Sturmian bounds for H₅⁴⁺ as a piece of the triangular lattice

Nuclei 1–5, each of charge 1, are fixed in the xy plane at (0,0), (1,1), (2,0), (3,1) and (5,1), with x in units of 1.25 and y in units of 1.25√3. An electron in ℝ³, at distances r₁, …, r₅ from them, has H = −½Δ − 1/r₁ − … − 1/r₅ in atomic units. We enclose its ground energy E.

Bounds are rounded outwards (lower ones down, upper ones up), and the ratios Mv/v up for E's lower bound and down for its upper one. Gaps and percentages of −E come from the printed bounds.

The point group is Cs, and no two sites are equivalent. The table gives the distances Rᵢⱼ, the potential of the other charges Zⱼ, and ⟨H⟩ (rounded up) in each nucleus's own 1s orbital. Distances, overlaps and matrices are shown rounded, but used unrounded.
site | to 1 | to 2 | to 3 | to 4 | to 5 | Σ Zⱼ/Rᵢⱼ | 1s energy
1 | 0 | 2.5 | 2.5 | 4.33 | 6.61 | 1.18 | −1.66
2 | 2.5 | 0 | 2.5 | 2.5 | 5 | 1.40 | −1.87
3 | 2.5 | 2.5 | 0 | 2.5 | 4.33 | 1.43 | −1.90
4 | 4.33 | 2.5 | 2.5 | 0 | 2.5 | 1.43 | −1.90
5 | 6.61 | 5 | 4.33 | 2.5 | 0 | 0.982 | −1.47
Site 3 gives E ≤ −1.90, and merging all 5 units of charge gives E ≥ −12.5.

In the inner product of −½Δ + k²/2, k/rᵢ = Σₙ Pᵢₙ/n, where Pᵢₙ projects on the n² Sturmians of shell n about site i (hydrogen orbitals, all with exponent k). So H ≥ −k²/2 exactly when K = Σ ZᵢPᵢₙ/n is at most k (Birman–Schwinger). Past shell N, replacing 1/n by 1/(N+1) raises K and gives a lower bound on E, while replacing it by 0 gives an upper bound. As Σₙ Pᵢₙ = 1, either leaves a finite matrix.

For N = 1, K ≤ 2.5 + ½Σ ZᵢPᵢ₁, and that sum's nonzero eigenvalues are those of Mᵢⱼ = S(Rᵢⱼ)Zⱼ, with the overlap S(R) = (1+kR)e^(−kR). For a positive v, the top one lies between the least and greatest (Mv)ᵢ/vᵢ (Collatz–Wielandt). At k = 3.05, S(2.5) = 0.0042 and the rest are under 0.0005. With v = 1 the greatest ratio is 1.013. So K ≤ 2.5 + 1.013/2 ≤ 3.05, and E ≥ −4.65125.
For the upper bound, K ≥ Σ ZᵢPᵢ₁. At k = 1.35, S(2.5) = 0.150, S(4.33) = 0.020, S(5) = 0.0091 and S(6.61) = 0.0013. Here are M and a v:
M | 1 | 2 | 3 | 4 | 5 | v | Mv/v
1 | 1 | 0.150 | 0.150 | 0.020 | 0.001 | 2 | 1.479
2 | 0.150 | 1 | 0.150 | 0.150 | 0.009 | 3 | 1.402
3 | 0.150 | 0.150 | 1 | 0.150 | 0.020 | 3 | 1.405
4 | 0.020 | 0.150 | 0.150 | 1 | 0.150 | 3 | 1.362
5 | 0.001 | 0.009 | 0.020 | 0.150 | 1 | 1 | 1.538
So K reaches 1.362 ≥ 1.35, and E ≤ −0.91125.

More shells, with k tuned, give these bounds in interval arithmetic. Only functions invariant under Cs are needed, as the ground state is positive.
N | functions | tail 5/(N+1) | lower | upper | gap/(−E) | time
1 | 5 | 5/2 | −4.52 | −0.95 | 168% | 80 ms
2 | 20 | 5/3 | −2.83 | −1.36 | 69% | 80 ms
3 | 50 | 5/4 | −2.34 | −1.71 | 30% | 50 ms
4 | 100 | 1 | −2.22 | −1.91 | 15% | 80 ms
6 | 280 | 5/7 | −2.147 | −2.077 | 3.3% | 0.2 s
8 | 600 | 5/9 | −2.135 | −2.111 | 1.1% | 0.7 s
12 | 1820 | 5/13 | −2.1292 | −2.1222 | 0.33% | 6.8 s
From N = 8 to 12 the gap falls like N^−3.0. The upper bound passes site 3's −1.90 by N = 4. An uncertified Ritz calculation in 251 Gaussians gives −2.1266.

A cut only misprices the weight beyond it. Here, uncertified, are the N = 12 trial state's weights ⟨Pᵢₙ⟩ in percent, the Gaussians' ⟨1/rᵢ⟩ = −∂E/∂Zᵢ, and the same derivative of the N = 2 lower bound.
site | n=1 | 2 | 3 | 4 | 5 | 6 | 7 | n>7 | ⟨1/rᵢ⟩ | at N=2
1 | 5.4 | 13.2 | 26.9 | 28.8 | 14.0 | 4.6 | 2.3 | 4.8 | 0.418 | 0.958
2 | 23.6 | 28.4 | 27.7 | 13.9 | 2.4 | 1.4 | 0.8 | 1.8 | 0.664 | 1.17
3 | 27.6 | 29.7 | 25.6 | 11.6 | 1.9 | 1.3 | 0.6 | 1.7 | 0.704 | 1.18
4 | 20.2 | 23.1 | 27.2 | 19.5 | 5.6 | 1.4 | 0.8 | 2.2 | 0.608 | 1.04
5 | 0.4 | 1.9 | 7.8 | 18.3 | 25.0 | 21.7 | 12.6 | 12.3 | 0.258 | 0.745
So ⟨−½Δ⟩ ≈ −2.127 + 0.418 + 0.664 + 0.704 + 0.608 + 0.258 ≈ 0.53. Cutting only some sites from 8 shells to 2 drops the lower bound from −2.135 to −2.345 for {5} (9.9% of −E), −2.255 for {1} (5.7%), −2.198 for {4} (3.0%), −2.178 for {2} (2.0%) and −2.173 for {3} (1.8%).

Changing the charge of {1}, at N = 8:
charge | E
0.25 | [−1.867, −1.849]
0.5 | [−1.949, −1.929]
0.75 | [−2.037, −2.016]
1 | [−2.135, −2.111]
1.25 | [−2.258, −2.223]
1.5 | [−2.476, −2.376]
E is concave in it, with slope −⟨1/r₁⟩. So the chords from 1 to 0.25 and 1.25 prove 0.32 ≤ ⟨1/r₁⟩ ≤ 0.588.